Ground-state energy of a 6:1 mixture of point ions with Z = 1 and 3 in 2 dimensions

Classical point ions of the species P and Q, with charges Z = 1 and 3, fill a plane in the proportions 6:1. The pair energy is Z_i Z_j/r. A rigid background of charge density −1 neutralizes them, so a formula unit takes the area 9. Bound E₀, the infimum of the energy per formula unit P₆Q over all periodic arrangements, with any cell.

Bounds are rounded outwards (lower ones down, upper ones up). Gaps and other differences come from the printed bounds.

Write 1/r = ∫ exp(−τr²) dτ/√(πτ). Each Gaussian is nonnegative and so is its transform, so it contributes at least the larger of 0 and ½[9π/τ − 15], from the mean density and ΣZ² = 15, before the background removes the first term. They cross at τ = (3/5)π. Integrating gives Onsager's smearing bound, E₀ ≥ −2 × 15 × √(3/5) ≥ −23.24.

Neutral crystals can coexist as thick slabs, and their energies add. The table gives Ewald energies per particle. It has the pure crystals and the best compounds tried (overall or for this composition), whose free parameters are tuned within a range.
formula | structure type | if unmixed | change | value, at most
P | triangular | – | – | −1.960515
Q | triangular | – | – | −10.187138
PQ | checkerboard | −6.073827 | −0.013 | −6.086988
PQ | alternating rows (b/a = 1.3) | −6.073827 | −0.00028 | −6.074107
PQ₂ | double rows (b/a = 3.83) | −7.444930 | −0.0080 | −7.452925
P₂Q | double rows (b/a = 2.7) | −4.702723 | −0.019 | −4.721784
P₂Q | centred honeycomb | −4.702723 | −0.0097 | −4.712446
P₄Q | squares in squares | −3.605840 | −0.015 | −3.620884
P₆Q | triangles in triangles | −3.135747 | 0.062 | −3.073593
The lowest combination with the right composition is 2 P + P₄Q, with E ≤ −22.0254. Here P₄Q is p4mm with a = 2.646, Q at (0, 0), P at (0.218, 1/2).

More generally, replace each pair energy by a smooth h_ij(r) that is no larger. If the matrix of Fourier transforms ĥ_ij(k) is positive semidefinite, the sum of h over all pairs and self-pairs is a sum of squares over k, so keeping k = 0 alone gives E₀ ≥ [Σ n_i n_j ∫(h_ij − v_ij)/9 − Σ n_i h_ii(0)]/2, where n = 6, 1 and v_ij is the true pair energy. A semidefinite program takes h_ij as a Gaussian-smoothed pair energy plus a polynomial in r² times a Gaussian, and interval arithmetic verifies it. Its dual is the relaxed optimum, a set of neighbour shells (uncertified, and counted only above 0.02 neighbours) that no crystal need have. The table has the nearest shell of each kind of pair. Gaps are relative to the size of the upper bound.
method | P around P | Q around P | Q around Q | lower bound | gap | seconds (per Gaussian width)
Gaussians | – | – | – | −23.24 | 5.5% | –
degree 3 | 4.28 at 1.08 | 5.2 at 1.72 | – | −22.1130 | 0.40% | 0.4
degree 7 | 4.33 at 1.10 | 1.38 at 1.45 | 4.50×10⁵ at 4.16 | −22.0562 | 0.14% | 0.8
degree 15 | 4.33 at 1.10 | 1.35 at 1.44 | 3.91 at 3.11 | −22.0533 | 0.13% | 1.2
degree 25 | 4.33 at 1.10 | 1.34 at 1.44 | 2.7 at 2.96 | −22.0530 | 0.13% | 2.6
So −22.0530 ≤ E₀ ≤ −22.0254. For comparison, P has 6 P around P at 1.07; P₄Q has 2 P around P at 1.06, 2 Q around P at 1.44 and 4 Q around Q at 2.65.

Do the species mix? For one species with Z = 1 at density 1, the same method proves an energy ε of at least −1.9605158 per particle. By scaling, a fully separated state, whatever its crystals, has E ≥ Σ n Z^(3/2) ε ≥ −21.9503, and the pure crystals above give E ≤ −21.9502. The combination above is lower, so mixing saves between 0.0751 and 0.1028 per formula unit.